Temple's inequality for a quadratic-plus-quartic potential in three dimensions

(a) A particle in three dimensions has H = −∇² + V with V = r⁴ + r² (ħ²/2m = 1). E₀ is its lowest energy. Enclose E₀ from the mean and variance of H in simple states, with a proved bound on the next level.
(b) As in (a), with V = r⁴ + 4r².

Bounds are rounded outwards (lower ones down, upper ones up). Gaps and percentages come from the rounded numbers as printed.

(a) The ground state has no node, so work among radial states. Here ∇²ψ = ψ″ + 2ψ′/r, with weight r².

Let E₁ be the next level in this sector. The harmonic potential V₀ = 4r² has levels eₙ = 2(4n + 3). Since
  V − V₀ + 9/4 = r⁴ − 3r² + 9/4 = (r² − 3/2)² ≥ 0
min–max gives E₁ ≥ 14 − 9/4 = 47/4.

If E₁ ≥ ρ, then (H − E₀)(H − ρ) ≥ 0, so a state of mean energy η < ρ and variance σ² gives Temple's bounds η − σ²/(ρ − η) ≤ E₀ ≤ η. Take ρ = 47/4.

For ψ = φ = e^(−r²), (H − 6)ψ = (r⁴ − 3r²)φ. Averaging over the normalized φ², ⟨rⁿ⁺²⟩/⟨rⁿ⟩ = (n + 3)/4, so ⟨r²⟩ = 3/4, ⟨r⁴⟩ = 15/16, ⟨r⁶⟩ = 105/64 and ⟨r⁸⟩ = 945/256. Then
  (ψ, (H − 6)ψ) = ⟨r⁴ − 3r²⟩ = 15/16 − 9/4 = −21/16
  ‖(H − 6)ψ‖² = ⟨r⁸ − 6r⁶ + 9r⁴⟩ = 945/256 − 315/32 + 135/16 = 585/256
so η = 6 − 21/16 = 75/16 and σ² = 585/256 − (21/16)² = 9/16. Thus E₀ ≥ 75/16 − (9/16)/(47/4 − 75/16) = 8331/1808 > 4.607.

So 4.607 ≤ E₀ ≤ 4.688, a gap of 1.7% of the zero-point energy. Numerically (uncertified) E₀ ≈ 4.6488. On the same scale the lower bound misses it by 0.90%, and the upper by 0.84%. Weinstein's η − σ, which is first order in σ, gives only E₀ ≥ 3.937 for this state.

(b) The harmonic potential V₀ = 25r²/4 has levels eₙ = (5/2)(4n + 3). Since
  V − V₀ + 4/3 = r⁴ − 9r²/4 + 4/3 = (r² − 9/8)² + 13/192 ≥ 0
min–max gives E₁ ≥ 35/2 − 4/3 = 97/6.

Take ρ = 97/6.

For ψ = φ = e^(−5r²/4), (H − 15/2)ψ = (r⁴ − 9r²/4)φ. Averaging over the normalized φ², ⟨rⁿ⁺²⟩/⟨rⁿ⟩ = (n + 3)/5, so ⟨r²⟩ = 3/5, ⟨r⁴⟩ = 3/5, ⟨r⁶⟩ = 21/25 and ⟨r⁸⟩ = 189/125. Then
  (ψ, (H − 15/2)ψ) = ⟨r⁴ − 9r²/4⟩ = 3/5 − 27/20 = −3/4
  ‖(H − 15/2)ψ‖² = ⟨r⁸ − 9r⁶/2 + 81r⁴/16⟩ = 189/125 − 189/50 + 243/80 = 1539/2000
so η = 15/2 − 3/4 = 27/4 and σ² = 1539/2000 − (3/4)² = 207/1000. Thus E₀ ≥ 27/4 − (207/1000)/(97/6 − 27/4) > 6.7280.

So 6.7280 ≤ E₀ ≤ 6.7500, a gap of 0.33% of the zero-point energy. Numerically (uncertified) E₀ ≈ 6.73958. On the same scale the lower bound misses it by 0.17%, and the upper by 0.15%. Weinstein's η − σ, which is first order in σ, gives only E₀ ≥ 6.2950 for this state.